Weighted clusters for the spin-1/2 XXZ model on the Shastry–Sutherland lattice, J = (−1, −1), Δ = −1.5

Spins 1/2 sit on the infinite Shastry–Sutherland lattice (a square lattice with orthogonal diagonal dimers, equivalent to the tiling 3².4.3.4). Its 2D cell has four sites (A1 to A4), and A2(−1,0) is A2 shifted by (−1,0) cells. Each cell's ten bonds form two symmetry classes:
class 1, J₁ = −1: A1–A2, A1–A2(−1,0), A1–A3, A1–A3(0,1), A2–A4, A2–A4(0,1), A3–A4, A3–A4(−1,0) (making a connected net)
class 2, J₂ = −1: A1–A4(−1,1), A2–A3 (making dimers)
H = Σ J (SˣᵢSˣⱼ + SʸᵢSʸⱼ + Δ SᶻᵢSᶻⱼ) counts each bond once, with Δ = −1.5 and ħ = 1. Bound the ground-state energy per site, e.

Bounds are rounded outwards (lower ones down, upper ones up). Unless stated otherwise, gaps and percentages come from the printed numbers.

Let t₁, t₂ be the means of ⟨SˣSˣ + SʸSʸ⟩ over each class and z₁, z₂ those of ⟨SᶻSᶻ⟩ over each class. Then e = −2t₁ − 0.5 t₂ + 3z₁ + 0.75 z₂. One bond splits by its total Sᶻ, with levels −0.875, 0.125, 0.375. Term by term, e ≥ −(5/2) × 0.875 = −2.1875.

Any state bounds e from above. These repeat a unit along the given cell vectors, perhaps with commuting or disjoint gates on top, so that interval arithmetic can evaluate them on the infinite lattice.
optimized unit | repeated by | e ≤
four unentangled spins | (1,0) (0,1) | −0.625 + 10⁻⁶
four spins with 10 commuting gates exp(−iθSᶻSᶻ), one a bond, in local axes | (1,0) (0,1) | −0.8204
one 16-site cluster | (2,0) (0,2) | −0.7861
one 16-site cluster joined by three 4-site gates | (2,0) (0,2) | −0.8406

For Anderson's cluster bound, spread one cell's total couplings, −8 for t₁, −2 for t₂, 12 for z₁ and 3 for z₂, over the matching terms in a cluster, to make an operator W. Averaged over its symmetry copies, ⟨W⟩ = 4e in the ground state, so e ≥ λ/4 for its lowest eigenvalue λ. The weights can be tuned, and other terms added with weights that cancel over equivalent places, since neither changes that average. These are six of 50 clusters tried with tuned weights, each the best trade-off of bound and simplicity in its size range, except V, picked as a weaker contrast:
I, a class-1 bond with three of its seven neighbours: A1, A2, A3, A4(0,1), A1(1,0)
II, A1 with its five neighbours and one further site: A1, A4(−1,1), A2, A3, A4, A2(−1,0), A3(0,1)
III, A1 with its five neighbours and three further sites: A1, A4(−1,1), A2, A3, A4, A2(−1,0), A3(0,1), A2(−1,1), A3(−1,1)
IV, a class-1 square with its eight neighbours: A1, A2, A4(0,1), A3(0,1), A3, A1(1,0), A2(0,1), A4(−1,1), A4, A1(0,1), A2(−1,0), A3(1,1)
V, a class-2 bond with its six neighbours and four further sites: A1, A4(−1,1), A2(−1,0), A3(0,1), A2, A3, A2(−1,1), A3(−1,1), A4, A1(−1,1), A2(0,1), A3(−1,0)
VI, a class-2 bond with its six neighbours and six further sites: A1, A4(−1,1), A2(−1,0), A3(0,1), A2(0,1), A3(−1,0), A2, A3, A2(−1,1), A3(−1,1), A1(−1,0), A1(0,1), A4(−1,0), A4(0,1)

The table has certified lower bounds on e, with the number of free weights in brackets. The gap is from a row's best bound to the best trial state's energy, relative to that energy's magnitude, 0.8406.
cluster | sites | bonds by class | equal weights | tuned weights | added pair terms | added four-site terms | gap | seconds
I | 5 | 4+2 | −1.1245 | −1.0160 (8) | −1.0160 (10) | −1.0160 (13) | 21% | <0.1
II | 7 | 8+2 | −1.0380 | −0.9323 (8) | −0.9205 (10) | −0.9186 (18) | 9.3% | 0.3
III | 9 | 10+3 | −1.0140 | −0.9126 (12) | −0.9056 (20) | not run | 7.7% | 0.7
IV | 12 | 16+4 | −0.9829 | −0.8941 (6) | −0.8860 (14) | not run | 5.4% | 2
V | 12 | 12+5 | −1.0709 | −0.9073 (8) | −0.8973 (16) | not run | 6.7% | 4
VI | 14 | 20+5 | −0.9703 | −0.8888 (12) | −0.8810 (28) | not run | 4.8% | 14
On VI, tuned weights close 63% of the gap from −0.9703 and added pair terms 6.0%.

Number the sites of IV from 1 to 12. Each row's terms share its weight evenly.
for | terms | equal weight | mean in a ground state of that W | tuned weight
t₁ | 1–2, 1–4, 2–3, 3–4 | −2 | 0.240 | −5.5
t₁ | 1–5, 2–6, 3–7, 4–8 | −2 | 0.247 | −0.1
t₁ | 1–11, 2–9, 3–12, 4–10 | −2 | 0.270 | −3.3
t₁ | 5–9, 6–12, 7–10, 8–11 | −2 | 0.388 | 0.9
t₂ | 1–8, 2–5, 3–6, 4–7 | −2 | 0.221 | −2
z₁ | 1–2, 1–4, 2–3, 3–4 | 3 | −0.079 | 4
z₁ | 1–5, 2–6, 3–7, 4–8 | 3 | −0.085 | 5.8
z₁ | 1–11, 2–9, 3–12, 4–10 | 3 | −0.078 | 0.8
z₁ | 5–9, 6–12, 7–10, 8–11 | 3 | −0.158 | 1.4
z₂ | 1–8, 2–5, 3–6, 4–7 | 3 | −0.0002 | 3
Equal weights let t₁ be 0.240 on 1–2 but 0.388 on the equivalent 5–9. Tuning gives these two terms the weights −1.4 and 0.23, and both means become 0.266 in a mixture of the tuned W's lowest states. For total Sᶻ = 0, 1, 2, 3, 4, W's lowest levels are −3.5763, −3.5385, −3.3979, −3.0725, −2.3636, and no other sector goes below the least of them. With these rounded weights, interval Cholesky factorization proves W ≥ −3.5764, so e ≥ −0.8941.

That optimum still tells apart operators that the lattice makes equivalent. Added terms equalize the sets (a), (b) and (c) in turn, each the best of up to four tried, using three of the eight further free weights.
set | added terms | mean just before its turn | weight
(a) | Sᶻ₁Sᶻ₁₂, Sᶻ₄Sᶻ₉, Sᶻ₂Sᶻ₁₀, Sᶻ₃Sᶻ₁₁ | −0.014 | 0.43
(a) | Sᶻ₁₀Sᶻ₁₁, Sᶻ₁₀Sᶻ₁₂, Sᶻ₉Sᶻ₁₁, Sᶻ₉Sᶻ₁₂ | −0.063 | −0.43
(b) | SˣSˣ + SʸSʸ on 1–3, 2–4 | 0.197 | −0.44
(b) | SˣSˣ + SʸSʸ on 5–11, 6–9, 7–12, 8–10 | 0.210 | 0.44
(c) | SˣSˣ + SʸSʸ on 1–12, 2–10, 3–11, 4–9 | 0.196 | −0.2
(c) | SˣSˣ + SʸSʸ on 9–11, 9–12, 10–11, 10–12 | 0.213 | 0.2
The ten earlier weights are now −5.05, −0.91, −3.01, 0.97, −2, 4.32, 4.77, 1.5, 1.41, 3. With this rounding, W ≥ −3.5504, so e ≥ −0.8876, a gain of 0.0065. With unrounded weights, the three steps bring 82.3%, 9.4% and 8.3% of the gain. The table's −0.8860 comes from a separate certificate, with all 14 free weights tuned to seven decimals.

The best lower bound is the table's entry for VI with added pair terms, whose certificate isn't printed. So −0.8810 ≤ e ≤ −0.8406, which is 0.2156 to 0.2560 below the unentangled state's −0.625. Diagonalizing 16 sites with periods (2,0) (0,2) gives an uncertified −0.8739.
uncertified mean | optimum of cluster VI | best trial state | difference × coefficient in e
t₁ | 0.2628 | 0.2550 | 0.0156
t₂ | 0.2465 | 0.2477 | −0.0006
z₁ | −0.0701 | −0.0599 | 0.0306
z₂ | −0.0294 | −0.0359 | −0.0049
The last column adds up to 0.0407, which differs from cluster VI's gap of 0.0404 owing to rounding.

Retuning cluster IV, without added terms, at other values of Δ gives these bounds, beside its uncertified means:
Δ | e ≥ | t₁ | t₂ | z₁ | z₂
−3 | −1.2404 | 0.14 | 0.06 | −0.20 | 0.17
−2.5 | −1.0976 | 0.19 | 0.12 | −0.16 | 0.11
−2 | −0.9832 | 0.24 | 0.19 | −0.11 | 0.03
−1 | −0.8204 | 0.27 | 0.27 | −0.06 | −0.04
−0.5 | −0.7571 | 0.28 | 0.28 | −0.05 | −0.04
0.5 | −0.6590 | 0.28 | 0.28 | −0.03 | −0.03
Used as a trial state at another Δ, the original ground state has energy e + (−2z₁ − 0.5 z₂)(Δ + 1.5), which can't be below that row's bound. Since e ≤ −0.8406, Δ = 0.5 gives 2z₁ + 0.5 z₂ ≤ (−0.6590 + 0.8406)/(−2) ≤ −0.090 and Δ = −2.5 gives 2z₁ + 0.5 z₂ ≥ (−1.0976 + 0.8406)/1 ≥ −0.257.